Classical Heisenberg spins on the triangular tube, with J₁, J₁′, J₂, J₃ and J₄

The infinite triangular tube has sites (0,0,0), (0,1,0), (0,0,1), repeated with period (1,0,0), with metric R² = x² + y² + yz + z². Each site has a classical unit vector S in three dimensions, and H = Σ J Sᵢ·Sⱼ, counting each pair once, with couplings labelled by symmetry class.

class | R² | example | pairs per site
1 | 1 | (0,0,0) to (0,1,0) | 1
1′ | 1 | (0,0,0) to (1,0,0) | 1
2 | 2 | (0,0,0) to (1,1,0) | 2
3 | 4 | (0,0,0) to (2,0,0) | 1
4 | 5 | (0,0,0) to (2,1,0) | 2

Bound the ground-state energy per site, E₀, for (J₁, J₁′, J₂, J₃, J₄) = (3, 1, 1, 1, −1), (10, 1, 5, 2, 1), (20, 16, −8, −2, 3) and (−4, 1, 2, −1, 1).

The Luttinger–Tisza method relaxes |S| = 1 on every site to ⟨|S|²⟩ = 1 on average. The energy is then a quadratic form in Fourier modes, so E₀ ≥ min λ(k), where λ is the lowest eigenvalue of Λ = ½ Σ J e^(ik·r), summed over the separations r from one sublattice to another. Here k·r = ux, and the sublattices are those of (0,0,0), (0,0,1) and (0,1,0). The nonzero upper entries are
Λ₁₁ = Λ₂₂ = Λ₃₃ = J₁′ cos u + J₃ cos 2u
Λ₁₂ = Λ₁₃ = Λ₂₃ = (1/2)J₁ + J₂ cos u + J₄ cos 2u

Symmetric points of the zone, with some exact eigenvalues, are:
k₁ = 0°: (2J₁′ + 2J₃ − J₁ − 2J₂ − 2J₄)/2 (×2), J₁ + J₁′ + 2J₂ + J₃ + 2J₄
k₂ = 180°: (2J₂ + 2J₃ − J₁ − 2J₁′ − 2J₄)/2 (×2), J₁ − J₁′ − 2J₂ + J₃ + 2J₄

For (3, 1, 1, 1, −1), in terms of each class's mean C = ⟨Sᵢ·Sⱼ⟩, the energy per site is E = 3C₁ + C₁′ + 2C₂ + C₃ − 2C₄ ≥ −9. A squared sum of the spins a, b, c, … of a cluster is never negative, and averaging it over the cluster's symmetry images constrains these means. Brackets give the classes of its pairs.
On the equilateral triangle a (0,0,0), b (0,1,0), c (0,0,1) [all pairs in class 1], ⟨|a + b + c|²⟩ = 3 + 6C₁, so L₁ = 1 + 2C₁ ≥ 0.
On the triangle a (0,0,0), b (2,1,0), c (0,0,1) [ac in class 1; ab, bc in 4], L₂ = ⟨|a − b + c|²⟩ = 3 + 2C₁ − 4C₄ ≥ 0.
On a (−1,0,0), b (0,0,0), c (1,0,0), d (0,1,0), e (0,0,1) [bd, be, de in 1; ab, bc in 1′; ad, ae, cd, ce in 2; ac in 3], L₃ = ⟨|a + b + c + d + e|²⟩ = 5 + 6C₁ + 4C₁′ + 8C₂ + 2C₃ ≥ 0. So E + 7/2 = (1/4)L₁ + (1/2)L₂ + (1/4)L₃ + (1/2)(1 + C₃) ≥ 0.
In floating point, λ = 1/2, −1 at the symmetric points. The least found is −7/2, at k = 90°.
Coplanar spins at azimuth k·r + φ on the site at r (one φ for each sublattice), with k = 90°, φ = (0°, −120°, 120°), all at polar angle 90° (as whenever none is given), have C = (−1/2, 0, 0, −1, 1/2) and E = −7/2. So E₀ = −7/2. Relative to the size of the upper bound, the gaps were 157% (bonds) and 0 (squares). The lower bound used only ⟨|S|²⟩ = 1, so it holds for every mode. The uniform mode has eigenvalue 5, so at magnetization M, E ≥ −7/2 + (17/2)M², and a field h ≥ 17, which adds −hM, saturates the spins.

For (10, 1, 5, 2, 1), E = 10C₁ + C₁′ + 10C₂ + 2C₃ + 2C₄ ≥ −25.
On a (0,0,0), b (2,0,0), c (0,1,0), d (2,1,0), e (1,0,1) [ac, bd in 1; ae, be, ce, de in 2; ab, cd in 3; ad, bc in 4], ⟨|a + b + c + d + 2e|²⟩ = 8 + 4C₁ + 16C₂ + 4C₃ + 4C₄, so L₄ = 2 + C₁ + 4C₂ + C₃ + C₄ ≥ 0.
On the sites of L₃, L₅ = ⟨|a + b + c + 3d + 3e|²⟩ = 21 + 30C₁ + 4C₁′ + 24C₂ + 2C₃ ≥ 0.
On a (0,0,0), b (2,0,0), c (0,1,0), d (2,1,0), e (0,0,1), f (2,0,1) [ac, ae, bd, bf, ce, df in 1; ab, cd, ef in 3; ad, af, bc, be, cf, de in 4], ⟨|a + b + c + d + e + f|²⟩ = 6 + 12C₁ + 6C₃ + 12C₄, so L₆ = 1 + 2C₁ + C₃ + 2C₄ ≥ 0. So E + 8 = (1/4)L₁ + L₄ + (1/4)L₅ + (1/2)L₆ ≥ 0.
Here λ = −8, 0 at the symmetric points. The least found is −8, at k₁.
Coplanar spins with k = 0°, φ = (0°, −120°, 120°) have C = (−1/2, 1, −1/2, 1, −1/2) and E = −8. So E₀ = −8. The gaps were 213% (bonds) and 0 (squares).

For (20, 16, −8, −2, 3), E = 20C₁ + 16C₁′ − 16C₂ − 2C₃ + 6C₄ ≥ −60.
On the sites of L₂, L₇ = ⟨|a + b + c|²⟩ = 3 + 2C₁ + 4C₄ ≥ 0.
On (0,0,0), (1,1,0), (0,0,1) [ac in 1; ab, bc in 2], L₈ = ⟨|a − b + c|²⟩ = 3 + 2C₁ − 4C₂ ≥ 0. So E + 39 = (9/2)L₁ + (3/2)L₇ + 4L₈ + 16(1 + C₁′) + 2(1 − C₃) ≥ 0.
Here λ = 9, −39 at the symmetric points. The least found is −39, at k₂.
Coplanar spins with k = 180°, φ = (0°, 120°, −120°) have C = (−1/2, −1, 1/2, 1, −1/2) and E = −39. So E₀ = −39. The gaps were 54% (bonds) and 0 (squares).

For (−4, 1, 2, −1, 1), E = −4C₁ + C₁′ + 4C₂ − C₃ + 2C₄ ≥ −12.
On (0,0,0), (2,1,0), (1,0,1) [ac, bc in 2; ab in 4], ⟨|a + b + 2c|²⟩ = 6 + 8C₂ + 2C₄, so L₉ = 3 + 4C₂ + C₄ ≥ 0.
On the rectangle a (0,0,0), b (2,0,0), c (0,1,0), d (2,1,0) [ac, bd in 1; ab, cd in 3; ad, bc in 4], ⟨|a − b − c + d|²⟩ = 4 − 4C₁ − 4C₃ + 4C₄, so L₁₀ = 1 − C₁ − C₃ + C₄ ≥ 0. So E + 8 = L₉ + L₁₀ + 3(1 − C₁) + (1 + C₁′) ≥ 0.
Here λ = −1, −8 at the symmetric points. The least found is −8, at k₂.
Collinear spins with k = 180°, φ = (0°, 0°, 0°) have C = (1, −1, −1, 1, 1) and E = −8. So E₀ = −8. The gaps were 50% (bonds) and 0 (squares).